Ising model on the ABC-stacked triangular lattice, with J₁, J₂, J₃, J₄, J₅ and J₇′

The infinite ABC-stacked triangular lattice consists of the integer points (x, y, z) with x − y ≡ z mod 3, with metric R² = x² + xy + y² + 4z². Each site has a spin σ = ±1, and H = Σ J σᵢσⱼ, counting each pair once, with couplings labelled by symmetry class.

class | R² | example | pairs per site
1 | 3 | (0,0,0) to (1,1,0) | 3
2 | 5 | (0,0,0) to (1,0,1) | 3
3 | 8 | (0,0,0) to (0,2,1) | 3
4 | 9 | (0,0,0) to (3,0,0) | 3
5 | 11 | (0,0,0) to (2,1,1) | 6
7′ | 17 | (0,0,0) to (0,1,2), Δz = ±2 | 3

Bound the ground-state energy per site, E₀, for (J₁, J₂, J₃, J₄, J₅, J₇′) = (10, −6, −4, 2, 2, −3) and (12, −2, −8, −8, 2, 1).

With spatial averages C = ⟨σᵢσⱼ⟩, the energy per site is E = 3J₁C₁ + 3J₂C₂ + 3J₃C₃ + 3J₄C₄ + 6J₅C₅ + 3J₇′C₇′. An inequality that holds in every state of a small cluster can be averaged over all the cluster's symmetry images. That makes it a linear constraint on these moments in any configuration, periodic or not. Below, a, b, c, … are the values on a cluster's sites, in order, and brackets give the classes of their pairs. Each step adds a constraint that the last optimum violates, and minimizes E again. The steps were picked from a wider search, with the final certificate known.

For (10, −6, −4, 2, 2, −3), E = 30C₁ − 18C₂ − 12C₃ + 6C₄ + 12C₅ − 9C₇′. Term by term, E ≥ −87 at the moments (C₁, C₂, C₃, C₄, C₅, C₇′) = (−1, 1, 1, −1, −1, 1).
On the equilateral triangle a (2,−1,0), b (0,0,0), c (1,1,0) [all pairs in class 1], ⟨(a+b+c)²⟩ = 3 + 6C₁ ≥ 1, as the sum is odd, so L₁ = 1 + 3C₁ ≥ 0. It was −2 at the last optimum; now linear programming gives E ≥ −67 at (−1/3, 1, 1, −1, −1, 1).
On the triangle a (0,0,0), b (2,1,1), c (0,1,2) [bc in class 3; ab in 5; ac in 7′], (a+b−c)² ≥ 1 gives L₂ = 1 − C₃ + C₅ − C₇′ ≥ 0. It was −2; now E ≥ −49 at (−1/3, 1, 1, −1, −1, −1).
On (0,0,0), (1,1,0), (1,0,1) [ab in 1; ac, bc in 2], (a+b−c)² ≥ 1 gives L₃ = 1 + C₁ − 2C₂ ≥ 0. It was −4/3; now E ≥ −37 at (−1/3, 1/3, 1, −1, −1, −1).
On (0,0,0), (3,0,0), (0,3,0) [all pairs in class 4], (a+b+c)² ≥ 1 gives L₄ = 1 + 3C₄ ≥ 0. It was −2; now E ≥ −33 at (−1/3, 1/3, 1, −1/3, −1, −1).
On (0,0,0), (−1,2,0), (2,1,1) [ab in 1; ac, bc in 5], (a+b+c)² ≥ 1 gives L₅ = 1 + C₁ + 2C₅ ≥ 0. It was −4/3; now E ≥ −31 at (−1/3, 1/3, 1, −1/3, −1/3, −1/3).
On (0,0,0), (3,0,0), (1,0,1) [ac in 2; bc in 3; ab in 4], (a+b−c)² ≥ 1 gives L₆ = 1 − C₂ − C₃ + C₄ ≥ 0. It was −2/3; now E ≥ −29 at (−1/3, 1/3, 1/3, −1/3, −1/3, 1/3).
On a (0,0,0), b (1,1,0), c (−1,2,0), d (1,0,1), e (0,2,1) [ab, ac, bc, de in 1; ad, bd, be, ce in 2; ae, cd in 3], ⟨(a+b+c−d−e)²⟩ = 5 + 8C₁ − 8C₂ − 4C₃ ≥ 1, so L₇ = 1 + 2C₁ − 2C₂ − C₃ ≥ 0. It was −2/3; now E ≥ −27 at (−1/3, 1/3, −1/3, −1/3, −1/3, 1).
On a (0,0,0), b (1,1,0), c (−1,2,0), d (1,0,1), e (−1,1,1), f (0,2,1), g (0,1,2) [ab, ac, bc, de, df, ef in 1; ad, ae, bd, bf, ce, cf, dg, eg, fg in 2; af, be, cd in 3; ag, bg, cg in 7′], ⟨(d+e+f+g−a−b−c)²⟩ = 7 + 12C₁ − 6C₂ − 6C₃ − 6C₇′ ≥ 1, so L₈ = 1 + 2C₁ − C₂ − C₃ − C₇′ ≥ 0. It was −2/3; now E ≥ −43/2 at (0, 1/2, 0, −1/3, −1/2, 1/2).
On a (2,−1,0), b (0,0,0), c (3,0,0), d (1,0,1), e (0,2,1) [ab, ac, de in 1; ad, bd in 2; be, cd in 3; bc in 4; ae, ce in 5], ⟨(a+b+c−d+e)²⟩ = 5 + 2C₁ − 4C₂ + 2C₄ + 4C₅ ≥ 1, so L₉ = 2 + C₁ − 2C₂ + C₄ + 2C₅ ≥ 0. It was −1/3; now E ≥ −21 at (−1/3, 1/3, −1/3, −1/3, −1/3, 1/3).
The certificate is E + 21 = (3/2)L₄ + (9/2)L₅ + 3L₇ + 9L₈ + (3/2)L₉, in which no term is negative. From above, a search of periodic cells suggests σ = −1 only at (0,1,−1), (0,0,0), (0,3,0), (1,4,0), (4,0,1), (0,2,1), with periods (2,2,0), (−1,0,2), (5,−4,0) (12-site cell). Per cell 20 of 36, 12 of 36, 16 of 36, 24 of 36, 52 of 72 and 12 of 36 pairs are antiparallel, and the moments are (−1/9, 1/3, 1/9, −1/3, −4/9, 1/3), so E₀ = −21.
Relative to the ordering energy (a uniformly random configuration’s energy minus this one’s), 21, the gap went 314%, 219%, 133%, 76%, 57%, 48%, 38%, 29%, 2.4%, 0, and dropping one constraint reopens it to 9.5% (L₄), 14% (L₅), 9.5% (L₇), 29% (L₈) or 2.4% (L₉). The simpler choice of σ = −1 only where y ≡ 0 mod 2 (2-site cell) has moments (−1/3, −1/3, 1, −1/3, −1/3, −1/3), so the certificate's nonzero term is L₉ = 4/3, and it lies (3/2)·(4/3) = 2 above the lower bound.

For (12, −2, −8, −8, 2, 1), E = 36C₁ − 6C₂ − 24C₃ − 24C₄ + 12C₅ + 3C₇′. With L₁ to L₉, E ≥ −65 at (−1/3, −1/3, 1, 1, −1/3, −1).
On (0,0,0), (3,0,0), (0,2,1) [ac in 3; ab in 4; bc in 5], (b+c−a)² ≥ 1 gives L₁₀ = 1 − C₃ − C₄ + C₅ ≥ 0. It was −4/3; now E ≥ −49 at (−1/3, −1/3, 1, 1, 1, −1).
On the sites of L₅, (a+b−c)² ≥ 1 gives L₁₁ = 1 + C₁ − 2C₅ ≥ 0. It was −4/3; now E ≥ −43 at (−1/3, 0, 1/3, 1, 1/3, −1).
On (0,0,0), (0,2,1), (0,1,2) [bc in 2; ab in 3; ac in 7′], (a−b+c)² ≥ 1 gives L₁₂ = 1 − C₂ − C₃ + C₇′ ≥ 0. It was −1/3; now E ≥ −42 at (−1/3, 0, 1/3, 1, 1/3, −2/3).
On a (0,0,0), b (1,1,0), c (−1,2,0), d (1,0,1), e (0,1,2) [ab, ac, bc in 1; ad, bd, de in 2; cd in 3; ae, be, ce in 7′], ⟨(a+b+c−d+e)²⟩ = 5 + 6C₁ − 6C₂ − 2C₃ + 6C₇′ ≥ 1, so L₁₃ = 2 + 3C₁ − 3C₂ − C₃ + 3C₇′ ≥ 0. It was −4/3; now E ≥ −122/3 at (−1/3, 0, 1/3, 1, 1/3, −2/9).
On the sites of L₆, (a−b+c)² ≥ 1 gives L₁₄ = 1 + C₂ − C₃ − C₄ ≥ 0. It was −1/3; now E ≥ −347/9 at (−1/3, 1/9, 1/9, 1, 1/9, −5/27).
On the sites of L₈, ⟨(a+b+c−d−e−f+g)²⟩ = 7 + 12C₁ − 18C₂ − 6C₃ + 6C₇′ ≥ 1, so L₁₅ = 1 + 2C₁ − 3C₂ − C₃ + C₇′ ≥ 0. It was −8/27; now E ≥ −113/3 at (−1/3, 1/9, 1/9, 1, 1/9, 1/9).
The certificate is E + 113/3 = (26/3)L₁ + L₈ + 12L₁₀ + 7L₁₄ + 4L₁₅ + 5(1 − C₄). Take σ = −1 only where y ≡ 0 mod 3 (3-site cell). Per cell 6 of 9, 4 of 9, 4 of 9, 0 of 9, 8 of 18 and 4 of 9 pairs are antiparallel, which matches the optimum, so E₀ = −113/3.
Relative to the ordering energy, 113/3, the gap went 73%, 30%, 14%, 12%, 8.0%, 2.4%, 0, and dropping one constraint reopens it to 29% (L₁), 14% (L₁₀), 7.1% (L₁₄) or 2.4% (L₁₅). Dropping just L₈ costs nothing. For general couplings the multipliers are (3J₁ + 2J₂ + 2J₃ + 4J₅ + 2J₇′)/3 on L₁, (−J₂ − J₃ − 2J₅ − 4J₇′)/2 on L₈, 6J₅ on L₁₀, J₂ − 2J₃ − 4J₅ + J₇′ on L₁₄, (2J₇′ − J₂ − J₃ − 2J₅)/2 on L₁₅ and 2J₃ − J₂ − 3J₄ − 2J₅ − J₇′ on (1 − C₄). Varying J₂ alone, the proof holds for −9 ≤ J₂ ≤ 0.

The searches whose results were kept took 0.07 s, with candidate clusters and inequalities already listed.